A two-dimensional donor with Rashba and Dresselhaus couplings, in a Zeeman field

In effective atomic units, H = ½p² + 2σ_xp_y − σ_yp_x − 0.25σ_z − 1/r, with Pauli matrices σ. The Rashba and Dresselhaus constants are 1.5 and 0.5, with x along [110]. Enclose E, the lowest level with J_z = L_z + σ_z/2 ≡ −1/2 mod 2, in the 2D continuum.

Bounds, including intermediate ones, are rounded outwards (lower ones down, upper ones up). Gaps and percentages come from the printed numbers.

Without the attraction, H₀ has the lowest band ½p² − √((2p_y)² + p_x² + 0.25²). At its minimum the spin makes an angle with the field whose cosine is 0.0625, and the energy is E₀ = −2²/2 − 0.25²/8 = −257/128.

Absorbing the coupling into a matrix gauge field costs at most (1 + 4)/2, so the diamagnetic inequality gives E ≥ −2 − 2.5 − 0.25 = −4.75. Giving 0.25p² to the attraction puts its lowest level in this sector, n = 1/2, at −2/0.5. Then the band of H₀ − 0.25p² starts at −2²/1 − 0.5·0.25²/8 ≥ −4.004. Together, E ≥ −8.004. From above, the trial function e^(−λr) with n, m, spin = 1/2, 0, ↓ has ⟨H⟩ = 0.5λ² − 2λ + 0.25, and λ = 2 gives E ≤ −1.75.

To prove E ≥ ε, show that H − ε has no negative eigenvalue. For a share t of the kinetic energy, write H − ε = [t(p² + λ²)/2 − 1/r] + W. The bracket is diagonal in the Sturmians, which are Coulomb functions with the common exponent λ and ⟨1/r⟩ = 1. Its entries are tλn − 1, with n = radial nodes + |m| + ½, so only the first few are negative. If W ≥ 0, then W ≥ WP(PWP)⁻¹PW for any projector P (Aronszajn), and with P on a few Sturmians that leaves a finite matrix. For one function φ, with w = ⟨s, Wφ⟩ on each Sturmian s, the determinant changes sign, so that one negative eigenvalue is lifted, if ⟨φ, Wφ⟩ + Σw²/(tλn − 1) < 0. Sturmians left out of a table have w = 0.

Take t = 0.39, λ = 3 and ε = −5.2. Then the band of H₀ − 0.195p² starts at −2²/1.22 − 0.61·0.25²/8 ≥ −3.28346. That is at least ε + tλ²/2 = −3.445, so W ≥ 0. For the single Sturmian φ with n, m, spin = 1/2, 0, ↓,
  Wφ = [0.915/r + 0.7 + 2σ_xp_y − σ_yp_x − 0.25σ_z]φ.
The table has each operator's element between s and φ at λ = 1. By scaling, w is their sum with the weights 0.7/3 ≈ 0.23333, 2, −1 and −0.25/3 ≈ −0.083333, plus 0.915 for s = φ.
s (n, m, spin) | overlap | σ_xp_y | σ_yp_x | σ_z | w | tλn − 1 | w²/(tλn − 1)
1/2, 0, ↓ | 1/2 | 0 | 0 | −1/2 | 1.0733 | −0.415 | −2.7758
3/2, 0, ↓ | −1/2 | 0 | 0 | 1/2 | −0.15833 | 0.755 | 0.033203
3/2, 1, ↑ | 0 | √2/4 | √2/4 | 0 | 0.35355 | 0.755 | 0.16556
3/2, −1, ↑ | 0 | −√2/4 | √2/4 | 0 | −1.0607 | 0.755 | 1.4902
The last column and ⟨φ, Wφ⟩ = 1.0733 add up to −0.014 < 0. That lifts the bracket's only negative entry, so E ≥ −5.2.

A mixture φ = Σ c·s does better, at t = 0.31, λ = 3 and ε = −4.42. Then the band of H₀ − 0.155p² starts at −2²/1.38 − 0.69·0.25²/8 ≥ −2.90395. That covers ε + tλ²/2 = −3.025. With ⟨X⟩ for ⟨s, Xφ⟩ at λ = 3,
  w = ⟨s, Wφ⟩ = 2.07·n·c − 0.08⟨1⟩ + 2⟨σ_xp_y⟩ − ⟨σ_yp_x⟩ − 0.25⟨σ_z⟩.
s (n, m, spin) | c | ⟨1⟩ | ⟨σ_xp_y⟩ | ⟨σ_yp_x⟩ | ⟨σ_z⟩ | w | tλn − 1 | w²/(tλn − 1)
1/2, 0, ↓ | 10 | 1.667 | −1.414 | 0.7071 | −1.667 | 7.098 | −0.535 | −94.17
3/2, 0, ↓ | 0 | −1.667 | 0 | 0 | 1.667 | −0.2834 | 0.395 | 0.20
3/2, 1, ↑ | −1 | −0.50000 | 3.5355 | 3.5355 | −0.50000 | 0.5955 | 0.395 | 0.8978
3/2, −1, ↑ | 3 | 1.5000 | −3.5355 | 3.5355 | 1.5000 | −1.787 | 0.395 | 8.084
5/2, 0, ↓ | 0 | 0 | 1.414 | −0.7071 | 0 | 3.535 | 1.325 | 9.431
5/2, 1, ↑ | 0 | 0.2887 | 0 | 0 | 0.2887 | −0.09527 | 1.325 | 0.0069
5/2, −1, ↑ | 0 | −0.8660 | 0 | 0 | −0.8660 | 0.2858 | 1.325 | 0.062
5/2, 2, ↓ | 0 | 0 | −0.8660 | 0.8660 | 0 | −2.598 | 1.325 | 5.094
5/2, −2, ↓ | 0 | 0 | −2.598 | −2.598 | 0 | −2.598 | 1.325 | 5.094
Here Σ cw = 65.02 and the last column sums to −65.30. Their total is negative, so E ≥ −4.42.

Now P takes all Sturmians with n ≤ N. The upper bound is Rayleigh–Ritz's in the same shells, with its own λ, and both are checked in interval arithmetic.
N | functions | λ | t | lower | upper | gap/binding | seconds, given λ
1/2 | 1 | 3 | 0.39 | −5.2 | −1.7 | 1.7 | 0.009
3/2 | 4 | 2.9 | 0.32 | −4.38 | −3.77 | 0.29 | 0.009
5/2 | 9 | 2.9 | 0.3 | −4.172 | −4.043 | 0.061 | 0.009
9/2 | 25 | 2.9 | 0.299 | −4.1230 | −4.1185 | 0.0021 | 0.01
13/2 | 49 | 2.9 | 0.299 | −4.121462 | −4.121319 | 6.8e-5 | 0.02
19/2 | 100 | 2.9 | 0.299 | −4.12141517 | −4.12141443 | 3.5e-7 | 0.03
The binding energy obeys 2.11360193 ≤ E₀ − E ≤ 2.11360267, and relative gaps use its lower end. The earlier lower bounds fall short of the best upper one by 30% (diamagnetic inequality), 184% (shared kinetic energy), 51% (one-function projection) and 14% (mixture).

Perturbation theory from −2 adds 0.25 at first order, and −2.5 (|m| = 1) at second order. Its total, −4.250, is below the best lower bound by 6.1% of the binding energy.

Keeping only the lowest angular momenta, at N = 13/2 and the same λ, with t searched afresh:
max abs(m) | its weight in ψ at N = 19/2 (uncertified) | lower | upper
0 | 0.6071 | −5.04 | −1.7
1 | 0.3401 | −4.30 | −3.91
2 | 0.0426 | −4.150 | −4.080
3 | 0.0089 | −4.1252 | −4.1163
4 | 0.0010 | −4.12196 | −4.12041

The best Ritz function's moments (uncertified), with the first trial's in brackets, are ⟨1/r⟩ ≈ 4.12 (4.00), ⟨r⟩ ≈ 0.478 (0.500), ⟨σ_xp_y⟩ ≈ −1.92 (0), ⟨σ_yp_x⟩ ≈ 0.440 (0) and ⟨σ_z⟩ ≈ −0.301 (−1.00).

Other levels, bounded the same way:
sector | level | lower | upper | level − E ≥ | ≤
J_z ≡ 1/2 mod 2 | 1 | −4.3021 | −4.3020 | −0.1807 | −0.1805

Varying the Zeeman field:
Zeeman field | E₀ | binding at least | at most
0 | −2 | 2.2044 | 2.2045
0.125 | −1025/512 | 2.1590 | 2.1591
0.25 | −257/128 | 2.1136 | 2.1137
0.5 | −65/32 | 2.0227 | 2.0228
1 | −2.125 | 1.8438 | 1.8439